Foreseeing from small pieces where a 2-RDM bound needs help: 8 electrons in 7 orbitals of cyclopropanone with its C3–C4 bond stretched to 1.70 Å

Cyclopropanone (C₃H₄O, SMILES O=C1CC1, with its heavy atoms numbered from the left), with its C3–C4 bond stretched from 1.54 to 1.70 Å. Bond lengths in Å: O–C2 1.19; C2–C4 1.47. We keep 8 electrons in 7 localized RHF/cc-pVDZ orbitals, and freeze the other 22. Filled in the mean field: 1 = σ(C2–C4), 2 = π(O–C2), 3 = pz(O), 4 = σ(C3–C4). Empty: 5 = σ*(C3–C4), 6 = π*(O–C2), 7 = σ*(C2–C4).

H = Σ h_pq E_pq + ½ Σ (pq|rs)(E_pq E_rs − δ_qr E_ps), where E_pq = a_p†a_q + b_p†b_q, and a and b annihilate up and down electrons. Our bounds are for this finite model, defined by these rounded integrals, with h_pq = h_qp, (pq|rs) = (qp|rs) = (rs|pq) and all others zero. Repulsion integrals under 8 were replaced by their mean field. All energies are in millihartree.
h11 = −3553, h22 = −3420, h33 = −3431, h44 = −2819, h55 = −2263, h66 = −3055, h77 = −2640, h13 = −98, h14 = −246, h15 = 99, h17 = −212, h26 = −112, h37 = 45, h45 = 145, h47 = 46, h57 = −18
(11|11) = 704, (11|22) = 343, (11|33) = 301, (11|44) = 413, (11|55) = 422, (11|66) = 440, (11|77) = 630, (22|22) = 595, (22|33) = 590, (22|44) = 231, (22|55) = 230, (22|66) = 532, (22|77) = 366, (33|33) = 746, (33|44) = 209, (33|55) = 210, (33|66) = 495, (33|77) = 333, (44|44) = 567, (44|55) = 541, (44|66) = 291, (44|77) = 409, (55|55) = 561, (55|66) = 290, (55|77) = 422, (66|66) = 573, (66|77) = 459, (77|77) = 620
(12|12) = 9, (14|14) = 21, (15|15) = 17, (16|16) = 25, (17|17) = 149, (23|23) = 27, (26|26) = 153, (27|27) = 9, (36|36) = 13, (37|37) = 26, (45|45) = 147, (47|47) = 16, (57|57) = 18, (67|67) = 27
(11|13) = −12, (11|14) = 24, (11|15) = −37, (11|17) = 15, (11|26) = −91, (11|37) = 45, (11|45) = −80, (11|57) = 19, (22|13) = 18, (22|14) = 9, (22|15) = −9, (22|17) = 78, (22|26) = 96, (22|37) = −43, (33|13) = 18, (33|17) = 61, (33|26) = 152, (33|37) = −82, (44|13) = −13, (44|14) = 33, (44|15) = −18, (44|17) = −46, (44|26) = −52, (44|37) = 27, (44|47) = −36, (44|57) = 20, (55|13) = −15, (55|14) = 26, (55|15) = −15, (55|17) = −61, (55|26) = −51, (55|37) = 29, (55|47) = −30, (55|57) = 18, (66|13) = 15, (66|14) = 20, (66|15) = −17, (66|17) = 107, (66|26) = −9, (66|37) = −14, (77|14) = 22, (77|15) = −30, (77|17) = 22, (77|26) = −82, (77|37) = 38, (77|45) = −81, (77|57) = 18
(12|16) = −14, (12|67) = −14, (13|17) = 21, (13|45) = 9, (14|15) = −15, (14|17) = 10, (14|26) = −9, (14|45) = 8, (14|47) = −12, (14|57) = 14, (15|47) = 12, (15|57) = −15, (16|27) = −13, (16|67) = 24, (17|26) = −30, (17|45) = 53, (17|57) = −11, (23|36) = 16, (26|37) = −47, (27|67) = −13, (37|45) = −11, (45|57) = −16, (47|57) = −13

We want to raise a lower bound on the energy E of the lowest singlet. In a large molecule, trying every condition would be too slow. Can small pieces of it, as in the method of increments, tell us which to add? The variational 2-RDM (two-electron reduced density matrix) lower bound, or bootstrap, is a semidefinite program. Its unknowns are the one- and two-body moments (expectation values), and it minimizes ⟨H⟩ under conditions that the true state meets. The moments that it finds, the minimizer, need not be those of any state. They can be taken real, and averaged over spin rotations and the changes of orbitals' signs that leave H unchanged. We start with the sum rules ⟨N⟩ = 8, ⟨E_pq N⟩ = 8⟨E_pq⟩ and ⟨S²⟩ = 0, and with ⟨O†O⟩ ≥ 0 for every O that removes two electrons (the P condition), adds two (Q) or moves one (G). At each step we try several further conditions, and keep the cheapest that gains at least half as much as the best.

For orbital 1, say, α1 = a1†a1, β1 = b1†b1, α1′ = 1 − α1, n1 = E11, m1 = 2 − n1, S1 is its spin, and z1, s1 and d1 project on zero, single and double occupation. A configuration lists the number of electrons in each orbital. The upper bound comes from a truncated configuration-interaction (CI) trial state, here multireference CISD (up to two electrons moved from 2222000, 2022020 or 2220200), at −15666.751. Its main configurations, with their weights rounded down, are 2222000 94.5%, 2022020 2.3%, 2220200 1.5%, 0222002 0.55%, 2112011 0.27%, 1221101 0.24%. We build several such states with the help of full CI, which is affordable here, and pick one with a small error. Full CI also guides the search, by showing how much is left to gain. Numbers are computed in floating point unless they are called proved. Proved bounds are rounded outwards. Unproved energies and gains can be off by 1 in their last digit, as we round them so that they add up. Working uses the printed numbers, an expectation value given without working uses the unrounded moments, and a 0 may be a small number rounded.

We group each empty orbital with the filled one with which it has the largest exchange integral (pq|pq), which gives {1,7}, {2,6}, {3} and {4,5}. A piece is a few of these groups, with the other orbitals frozen at their mean-field occupations. P, Q and G are exact for two electrons or two holes, so the error starts with pairs of groups. We compare them with the lowest singlet of each such piece that has two to four empty orbitals.
piece | filled orbitals | largest integral that excites both | gap
{1,2,6,7} | σ(C2–C4) and π(O–C2) | (17|26) = −30 | 1.416
{1,4,5,7} | σ(C2–C4) and σ(C3–C4) | (17|45) = 53 | 1.029
{2,4,5,6} | π(O–C2) and σ(C3–C4) | none | 0.000
If these errors simply added, the whole bound's would be 2.445.

Step 1. P, Q and G give −15671.614, which leaves a gap of 4.863. We show a few of the moments, rounded, in units of 10⁻⁴. We mostly pick ones that differ a lot from the trial state's, or that a test below depends on.
moment | meaning | trial state | minimizer
z2 | π(O–C2) empty | 241 | 252
m1n6 | holes in σ(C2–C4) times electrons in π*(O–C2) | 25 | 158
m2n5 | holes in π(O–C2) times electrons in σ*(C3–C4) | 18 | 131
m2n6 | holes in π(O–C2) times electrons in π*(O–C2) | 1017 | 1103
n5n6 | electrons in σ*(C3–C4) times electrons in π*(O–C2) | 18 | 158
E71² | a pair from σ(C2–C4) to σ*(C2–C4) | −1517 | −1723
E62E73 | electrons from π(O–C2) to π*(O–C2) and from pz(O) to σ*(C2–C4) | 1018 | 1216
Against the trial state, the minimizer changes the terms of H that move no electrons by +6.65. Among the others, it saves most on moving a pair from σ(C2–C4) to σ*(C2–C4) (−3.07), then two electrons from π(O–C2) and pz(O) to π*(O–C2) and σ*(C2–C4) (−1.86), then a pair from σ(C3–C4) to σ*(C3–C4) (−1.17).
With K = n5 + n6 + n7 electrons excited, ⟨K(K − 1)⟩/⟨K⟩ would be 1 for double excitations alone. It is 1.05 in the trial state and 1.56 in the minimizer, whose excitations come in larger bunches.

To find the numbered tests, we scan thousands of simple inequalities at the minimizer, and pick a few that it breaks, favouring short ones with a large estimated gain.

Erdahl's T1 condition is ⟨O†O + OO†⟩ ≥ 0 for any sum O of products of three annihilators. The three-body terms cancel.
(1) This tests the amplitude for moving a pair from σ(C2–C4) to π*(O–C2) with the T1 operators u = a1b6a7, v = a2a6b6 and w = a1b1a2, writing (u,v) for ⟨u†v + vu†⟩.
(u,u) = ⟨α1β6α7 + α1′β6′α7′⟩ = ⟨½ m1 − ¼ m1n6 − ¼ m1n7 + ¼ n6n7 − ⅓ S1·S6 + ⅓ S1·S7 − ⅓ S6·S7⟩ = ½(199) − ¼(158) − ¼(361) + ¼(149) − ⅓(1) + ⅓(−11) − ⅓(3) = 2
(v,v) = ⟨α2α6β6 + α2′α6′β6′⟩ = ⟨½ m2 + d6 − ½ m2n6⟩ = ½(573) + 268 − ½(1103) = 3
(w,w) = ⟨α1β1α2 + α1′β1′α2′⟩ = ⟨1 − m1 − ½ m2 + z1 + ½ m1m2⟩ = 10000 − 199 − ½(573) + 86 + ½(123) = 9662
(u,v) = ⟨−a1†a7†a6a2⟩ = ⟨−⅙ E12E76 + ⅙ E72E16⟩ = −⅙(15) + ⅙(12) = −0.5
(u,w) = ⟨a7†b6†b1a2⟩ = ⟨⅓ E61E72 + ⅙ E71E62⟩ = ⅓(571) + ⅙(393) ≈ 256
(v,w) = ⟨a6†b6†b1a1⟩ = ⟨½ E61²⟩ = ½(−578) = −289
For O = 19u − 18v − w, (O,O) = 361(2) + 324(3) + 9662 − 684(−0.5) − 38(256) + 36(−289) = −8434, which is impossible. The trial state gives 8416.

(2) X = n6 − m2, the electrons in π(O–C2) and π*(O–C2) less 2, takes integer values, so X² ≥ X.
⟨X⟩ = ⟨n6 − m2⟩ = 606 − 573 = 33
⟨X²⟩ = ⟨m2 + n6 + 2 z2 + 2 d6 − 2 m2n6⟩ = 573 + 606 + 2(252) + 2(268) − 2(1103) = 13
⟨½X(X − 1)⟩ = ½(13) − ½(33) = −10, which is impossible. The trial state gives 2.7.

T2 is like T1, but for products of a creator followed by two annihilators. Braces limit O to some orbitals. Doublet or quartet limits O to that spin. We can ask that a few orbitals have a positive reduced density matrix, with only the electron numbers and spins that the other orbitals can complete. Its higher moments are new unknowns, shared with any other condition on those orbitals.
A condition's cost is its number of Lagrange multipliers: one for an equation or inequality, and r(r + 1)/2 for each spin block with r rows, which makes 3724 for P, Q and G. Its gain is the rise in the bound when we add it and solve again. Its gain in its piece is defined in the same way, for the piece made of its own orbitals, with the conditions kept so far that lie there.
condition | cost | gain in its piece | gain
T1 on {1,2,6,7} | 220 | 1.396 | 0.533
T1 on {1,4,5,7} | 220 | 0.978 | 0.839
T1 on {2,4,5,6} | 220 | 0.000 | 0.012
quartet T2 on {1,2,6,7} | 300 | 1.396 | 0.528
quartet T2 on {1,4,5,7} | 300 | 0.978 | 0.358
density matrix of {2,4,5,6} | 902 | 0.000 | 0.186
We keep T1 on {1,4,5,7}, and the gap falls to 4.024.

Step 2.
moment | meaning | trial state | minimizer
m1n6 | holes in σ(C2–C4) times electrons in π*(O–C2) | 25 | 169
m1n7 | holes in σ(C2–C4) times electrons in σ*(C2–C4) | 274 | 337
n5n6 | electrons in σ*(C3–C4) times electrons in π*(O–C2) | 18 | 166
S4·S7 | spin correlation of σ(C3–C4) and σ*(C2–C4) | 6 | 15
E71² | a pair from σ(C2–C4) to σ*(C2–C4) | −1517 | −1645
⟨K(K − 1)⟩/⟨K⟩ is 1.58, against 1.05 in the trial state.

The negative eigenvalues of the whole T1 matrix, over spin orbitals, add up to −908 in those units, with most weight on products of the orbitals 167 (20%), 127 (9%), 245 (6%) and 456 (5%). Those of T2 add up to −4844, led by 2†17 (4%), 2†16 (4%), 6†26 (3%) and 1†16 (3%).

(3) This tests the amplitude for moving two electrons from σ(C2–C4) and π*(O–C2) to π(O–C2) and σ*(C2–C4) with the T1 operators u = a1b6a7, v = a2a7b7 and w = a4b6a7.
(u,u) = ⟨α1β6α7 + α1′β6′α7′⟩ = ⟨½ m1 − ¼ m1n6 − ¼ m1n7 + ¼ n6n7 − ⅓ S1·S6 + ⅓ S1·S7 − ⅓ S6·S7⟩ = −3, which is already impossible
(v,v) = ⟨α2α7β7 + α2′α7′β7′⟩ = ⟨½ m2 + d7 − ½ m2n7⟩ = 300
(w,w) = ⟨α4β6α7 + α4′β6′α7′⟩ = ⟨½ m4 − ¼ m4n6 − ¼ m4n7 + ¼ n6n7 − ⅓ S4·S6 + ⅓ S4·S7 − ⅓ S6·S7⟩ = 174
(u,v) = ⟨−a2†b7†b6a1⟩ = ⟨−⅓ E21E76 − ⅙ E71E26⟩ = −58
(u,w) = ⟨−a4†a1 + a4†a1β6 + a4†a1α7⟩ = ⟨−½ E41 + ⅓ E41n6 + ⅙ E41n7 + ⅙ E61E46 − ⅙ E71E47⟩ = −49
(v,w) = ⟨−a2†b7†b6a4⟩ = ⟨−⅓ E24E76 − ⅙ E74E26⟩ = 4
For O = 5u + v + w, (O,O) = 25(−3) + 300 + 174 + 10(−58) + 10(−49) + 2(4) = −663, which is impossible. The trial state gives 358.

(4) The spin of σ*(C2–C4) can couple to σ(C3–C4) only while that holds one electron, and S4·S7 is −¾ in a singlet and ¼ in a triplet. So S4·S7 ≤ ¼ s4.
⟨¼ s4 − S4·S7⟩ = ¼(39) − 15 = −5.25, which is impossible. The trial state gives 2.3.

condition | cost | gain in its piece | gain
T1 on {1,2,6,7} | 220 | 1.396 | 0.660
T1 on {2,4,5,6} | 220 | 0.000 | 0.001
quartet T2 on {1,4,5,7} | 300 | 0.000 | 0.068
T1 on {2,3,4,5,6} | 875 | 0.000 | 0.002
density matrix of {1,2,6,7} | 902 | 1.416 | 1.259
density matrix of {1,4,5,7} | 902 | 0.051 | 0.682
density matrix of {2,4,5,6} | 902 | 0.000 | 0.093
quartet T2 on {2,3,4,5,6} | 1275 | 0.000 | 0.015
The last addition has raised the gain of T1 on {1,2,6,7} from 0.533 to 0.660. We keep T1 on {1,2,6,7}, and the gap falls to 3.364.

Step 3.
moment | meaning | trial state | minimizer
m3n7 | holes in pz(O) times electrons in σ*(C2–C4) | 38 | 109
m4n6 | holes in σ(C3–C4) times electrons in π*(O–C2) | 18 | 199
n5n6 | electrons in σ*(C3–C4) times electrons in π*(O–C2) | 18 | 192
E71² | a pair from σ(C2–C4) to σ*(C2–C4) | −1517 | −1577
E62E73 | electrons from π(O–C2) to π*(O–C2) and from pz(O) to σ*(C2–C4) | 1018 | 1226
⟨K(K − 1)⟩/⟨K⟩ is 1.61, against 1.05 in the trial state.

(5) This tests the amplitude for moving a pair from σ(C2–C4) to σ*(C2–C4) with the T1 operators u = a3a7b7 and v = a1b1a3.
(u,u) = ⟨α3α7β7 + α3′α7′β7′⟩ = ⟨½ m3 + d7 − ½ m3n7⟩ = ½(74) + 72 − ½(109) = 54.5
(v,v) = ⟨α1β1α3 + α1′β1′α3′⟩ = ⟨1 − m1 − ½ m3 + z1 + ½ m1m3⟩ = 10000 − 186 − ½(74) + 73 + ½(70) = 9885
(u,v) = ⟨a7†b7†b1a1⟩ = ⟨½ E71²⟩ = ½(−1577) = −788.5
For O = 13u + v, (O,O) = 169(54.5) + 9885 + 26(−788.5) = −1405.5, which is impossible. The trial state gives 568.

T2′ extends T2 by letting each of its two squares add its own single annihilators, on any of the same orbitals, to O.
From here on, if no candidate gains much, we also try T2′ on one or two pieces of three groups, which we pick by an estimate on the whole molecule.
condition | cost | gain in its piece | gain
quartet T2 on {2,4,5,6} | 300 | 0.000 | 0.000
T1 on {2,3,4,5,6} | 875 | 0.000 | 0.012
density matrix of {1,2,6,7} | 902 | 0.020 | 0.599
T2′ on {1,2,6,7} | 2928 | 0.020 | 0.288
T2′ on {1,4,5,7} | 2928 | 0.051 | 0.449
quartet T2 on {1,2,4,5,6,7} | 4095 | 0.661 | 1.061
We keep the density matrix of {1,2,6,7}, and the gap falls to 2.765.

Step 4.
moment | meaning | trial state | minimizer
m2n5 | holes in π(O–C2) times electrons in σ*(C3–C4) | 18 | 235
n5n6 | electrons in σ*(C3–C4) times electrons in π*(O–C2) | 18 | 252
n5n7 | electrons in σ*(C3–C4) times electrons in σ*(C2–C4) | 35 | 114
S4·S7 | spin correlation of σ(C3–C4) and σ*(C2–C4) | 6 | 16
E62E73 | electrons from π(O–C2) to π*(O–C2) and from pz(O) to σ*(C2–C4) | 1018 | 1196
Against the trial state, the minimizer changes the terms of H that move no electrons by +5.23. Among the others, it saves most on moving two electrons from π(O–C2) and pz(O) to π*(O–C2) and σ*(C2–C4) (−1.67), then an electron from σ(C2–C4) to σ(C3–C4) (−0.89), then two electrons from σ(C2–C4) and σ(C3–C4) to σ*(C3–C4) and σ*(C2–C4) (−0.76).
⟨K(K − 1)⟩/⟨K⟩ is 1.62, against 1.05 in the trial state.

The negative eigenvalues of T1 add up to −817, led by 167 (19%), 127 (11%), 245 (8%) and 456 (7%). Those of T2 add up to −4017, led by 2†17 (3%), 1†16 (3%), 6†17 (3%) and 1†37 (3%).

(6) This tests the amplitude for moving a pair from σ*(C3–C4) to σ*(C2–C4) with the T2 operators u = E74a5, v = E54a7 and w = E57a4.
(u,u) = ⟨n5 − ½ m4n5 + ½ m4n7 − ½ n5n7 − 2 S4·S7⟩ = −9, which is already impossible
(v,v) = ⟨n7 + ½ m4n5 − ½ m4n7 − ½ n5n7 − 2 S4·S5⟩ = 485
(w,w) = ⟨n7 + ½ m4n5 − ½ m4n7 − ½ n5n7 − 2 S5·S7⟩ = 474
(u,v) = ⟨−½ E75²⟩ = −26
(u,w) = ⟨−½ E75²⟩ = −26
(v,w) = ⟨−½ n7 − ¼ m4n5 + ¼ m4n7 + ¼ n5n7 + S4·S5 − S4·S7 + S5·S7⟩ = −268
For O = 8u + v + w, (O,O) = 64(−9) + 485 + 474 + 16(−26) + 16(−26) + 2(−268) = −985, which is impossible. The trial state gives 637.

condition | cost | gain in its piece | gain
T1 on {2,4,5,6} | 220 | 0.000 | 0.000
quartet T2 on {1,4,5,7} | 300 | 0.000 | 0.071
T1 on {1,3,4,5,7} | 875 | 0.212 | 0.570
quartet T2 on {2,3,4,5,6} | 1275 | 0.000 | 0.001
T1 on {1,2,4,5,6,7} | 2695 | 0.262 | 0.623
quartet T2 on {1,2,4,5,6,7} | 4095 | 0.271 | 0.713
We keep T1 on {1,3,4,5,7}, and the gap falls to 2.195.

Step 5.
moment | meaning | trial state | minimizer
m2n5 | holes in π(O–C2) times electrons in σ*(C3–C4) | 18 | 308
n5n6 | electrons in σ*(C3–C4) times electrons in π*(O–C2) | 18 | 301
E41 | an electron from σ(C2–C4) to σ(C3–C4) | 70 | 87
E41m2 | an electron from σ(C2–C4) to σ(C3–C4), times holes in π(O–C2) | 4 | −84
E62E73 | electrons from π(O–C2) to π*(O–C2) and from pz(O) to σ*(C2–C4) | 1018 | 1170
⟨K(K − 1)⟩/⟨K⟩ is 1.66, against 1.05 in the trial state.

(7) This tests the amplitude for moving an electron from σ(C2–C4) to σ(C3–C4) with the T1 operators u = a2a4a5 and v = a1a2a5.
(u,u) = ⟨α2α4α5 + α2′α4′α5′⟩ = ⟨½ n5 + ¼ m2m4 − ¼ m2n5 − ¼ m4n5 + ⅓ S2·S4 + ⅓ S2·S5 + ⅓ S4·S5⟩ = ½(385) + ¼(279) − ¼(308) − ¼(694) + ⅓(−10) + ⅓(4) + ⅓(−15) = 4.75
(v,v) = ⟨α1α2α5 + α1′α2′α5′⟩ = ⟨½ n5 + ¼ m1m2 − ¼ m1n5 − ¼ m2n5 + ⅓ S1·S2 + ⅓ S1·S5 + ⅓ S2·S5⟩ = ½(385) + ¼(62) − ¼(85) − ¼(308) + ⅓(−10) + ⅓(6) + ⅓(4) ≈ 110
(u,v) = ⟨a4†a1α2′ − a4†a1α5⟩ = ⟨⅙ E41m2 − ⅙ E41n5 + ⅙ E42E21 + ⅙ E51E45⟩ = ⅙(−84) − ⅙(113) + ⅙(−63) + ⅙(−54) ≈ −52
For O = 3u + v, (O,O) = 9(4.75) + 110 + 6(−52) ≈ −159, which is impossible. The trial state gives 78.

condition | cost | gain in its piece | gain
quartet T2 on {1,2,6,7} | 300 | 0.000 | 0.000
T1 on {1,2,3,6,7} | 875 | 0.052 | 0.164
T1 on {1,2,4,5,6,7} | 2695 | 0.262 | 0.306
T2′ on {2,4,5,6} | 2928 | 0.000 | 0.015
quartet T2 on {1,2,4,5,6,7} | 4095 | 0.271 | 0.515
T2′ on {2,3,4,5,6} | 10455 | 0.001 | 0.026
We keep T1 on {1,2,4,5,6,7}, and the gap falls to 1.889.

Step 6.
moment | meaning | trial state | minimizer
m1m3 | holes in σ(C2–C4) times holes in pz(O) | 0 | 38
m1n6 | holes in σ(C2–C4) times electrons in π*(O–C2) | 25 | 70
n5n7 | electrons in σ*(C3–C4) times electrons in σ*(C2–C4) | 35 | 86
E51E74 | electrons from σ(C2–C4) to σ*(C3–C4) and from σ(C3–C4) to σ*(C2–C4) | 24 | −47
E62E73 | electrons from π(O–C2) to π*(O–C2) and from pz(O) to σ*(C2–C4) | 1018 | 1160
⟨K(K − 1)⟩/⟨K⟩ is 1.23, against 1.05 in the trial state.

The negative eigenvalues of T1 add up to −156, led by 167 (24%), 127 (19%), 356 (13%) and 367 (7%). Those of T2 add up to −1209, led by 1†37 (4%), 6†17 (4%), 2†17 (4%) and 3†17 (3%).

condition | cost | gain in its piece | gain
density matrix of {2,4,5,6} | 902 | 0.000 | 0.000
quartet T2 on {1,3,4,5,7} | 1275 | 0.026 | 0.230
T2′ on {1,4,5,7} | 2928 | 0.051 | 0.337
quartet T2 on {1,2,4,5,6,7} | 4095 | 0.039 | 0.248
T2′ on {1,2,3,6,7} | 10455 | 0.172 | 0.621
T2′ on {2,3,4,5,6} | 10455 | 0.001 | 0.000
We keep T2′ on {1,4,5,7}, and the gap falls to 1.552.

At five of the six steps, a condition with the largest gain in its piece also gained most in the whole. These six additions cost 7840. Leaving out each addition in turn would lose 0.000, 0.000, 0.362, 0.102, 0.209 and 0.337. So T1 on {1,4,5,7}, for one, could now be dropped. For comparison, P, Q and G would leave 1.451 with all of T1 at a cost of 6958, or 0.284 with all of T2′ at a cost of 74781.

For the conditions that we kept, the Lagrange multipliers write H as a constant plus terms with nonnegative expectation values (a sum-of-squares certificate, too long to print). Rounding them and the trial state, checking in exact arithmetic and rounding the result outwards proves −15668.303 ≤ E ≤ −15666.750.
Evaluating the certificate in the trial state shows where the remaining gap is, rounded so as to add up: 0.047 in P, 0.183 in Q, 0.657 in G, 0.095 in the density matrix of {1,2,6,7}, 0.153 in T1 on {1,3,4,5,7}, 0.230 in T1 on {1,2,4,5,6,7} and 0.187 in T2′ on {1,4,5,7}. The other conditions have under 0.001 each. Full CI gives −15666.967, so 0.216 of the gap is the trial state's own error.